Vibrational levels v = 0 to 3 of ⁹Be¹⁰B⁺

The ¹Σ⁺ state of ⁹Be¹⁰B⁺, not rotating, is modelled in cm⁻¹ on the whole line by

H = −4.301 d²/dx² + V, V = 13510y² − 600y³ + 1200y⁴ + 300y⁵ + 300y⁶, y = 1 − e⁻ˣ < 1.

Here x = 1.1(r − 2.219) for a bond length r in Å, and the reduced mass 4.7431 u gives the kinetic coefficient K = 4.301. V was fitted to CCSD(T)/def2-TZVPP energies from 1.83 to 2.97 Å (rms error 1 cm⁻¹ about its unrounded minimum) and made to keep a single well outside that range; the rounded numbers define H.

Enclose the eigenvalues E₀ < … < E₃. Could a single Morse curve have these 4 levels? All claims are about this model, not about experiment.

Bounds, including derived ones and any figure marked "at least", are rounded outwards (lower ones down, upper ones up). Unless stated otherwise, widths and differences come from the printed numbers.

A lower bound on E₃ from a trial function needs one on E₄ first. The Morse curve M = 13600(y − 0.001)² − 8 lies under V, since V − M ≈ 7.986 + 27.2y − 90y² − 600y³ + 1200y⁴ + 300y⁵ + 300y⁶ is never negative for y ≤ 1 (Sturm's theorem). Its levels, 483.2253(v + ½) − 4.301(v + ½)² − 8, are lower bounds by the min–max principle: E₀ ≥ 232.5, E₁ ≥ 707.1, E₂ ≥ 1173.1, E₃ ≥ 1630.6 and E₄ ≥ 2079.4.

As trial functions take φ_v = exp(−(55.71 − v)x − 56.3e⁻ˣ) L_v^(111.42 − 2v)(112.6e⁻ˣ), with L a Laguerre polynomial. They are the eigenfunctions of a Morse curve close to 13633(y − 0.0016)², and their mean energies ε and variances σ² are rational. Kato's inequalities, ε − σ²/(β − ε) ≤ E_v ≤ ε + σ²/(ε − α) for E_(v−1) ≤ α < ε < β ≤ E_(v+1), pass each level's best bound so far to its neighbour. Going down, the first step is 1638.4974 − 48.884/(2079.4 − 1638.4974) for E₃. Going up from E₀ ≤ 240.225, the first step is 714.2744 + 15.68/474.0494 for E₁.

v | ε | σ² | lower | upper
0 | 240.2249 | 8.732 | 240.206 | 240.225
1 | 714.2744 | 15.68 | 714.240 | 714.308
2 | 1180.3535 | 22.05 | 1180.305 | 1180.401
3 | 1638.4974 | 48.884 | 1638.386 | 1638.605

Lehmann's method uses all functions at once: if (H − λ)(H − 2079.4) is negative on a j-dimensional space, at least j levels lie between λ and 2079.4, and as at most 4 lie below that, E_(4−j) > λ. Take exp(−(52.71 + k)x − 56.3e⁻ˣ) for k = 0, …, N − 1, which span φ₀ to φ₃ at N = 4. With Ritz values from above, the widths, in parts per million of the fundamental (474.1 cm⁻¹), are as follows. The first row is the table above, and the others are taken before rounding. Only the first row's time includes optimizing the exponents.

functions | E₀ | E₁ | E₂ | E₃ | time
one each | 40 | 140 | 200 | 460 | 500 ms
N = 4 | 1.2 | 10 | 43 | 230 | 8 ms
N = 8 | <0.001 | <0.001 | 0.0026 | 1.8 | 7 ms
N = 12 | <0.001 | <0.001 | <0.001 | <0.001 | 10 ms

Combining the same 4 functions divides the width by 33 for E₀, and by 2.0 for E₃. For v = 1, ε is provably below E_v (by 0.0029), so the mean alone would have been a false upper bound. The best of these enclosures for ⁹Be¹⁰B⁺, rounded outwards, are:

v | E_v | E_v − 2E_(v−1) + E_(v−2)
0 | [240.21024, 240.21025] | –
1 | [714.27725, 714.27726] | –
2 | [1180.34908, 1180.34909] | [−7.99520, −7.99516]
3 | [1638.46438, 1638.46439] | [−7.95655, −7.95651]

A Morse spectrum has equal second differences, so these levels are not one. Extrapolating it from the lowest three gives 3E₂ − 3E₁ + E₀ for v = 3. That lies in [1638.42570, 1638.42577], and is too low by at least 0.038 cm⁻¹.

Gaps and ratios use the printed bounds unless stated. Intermediate decimals and uncertified values are each rounded from full precision.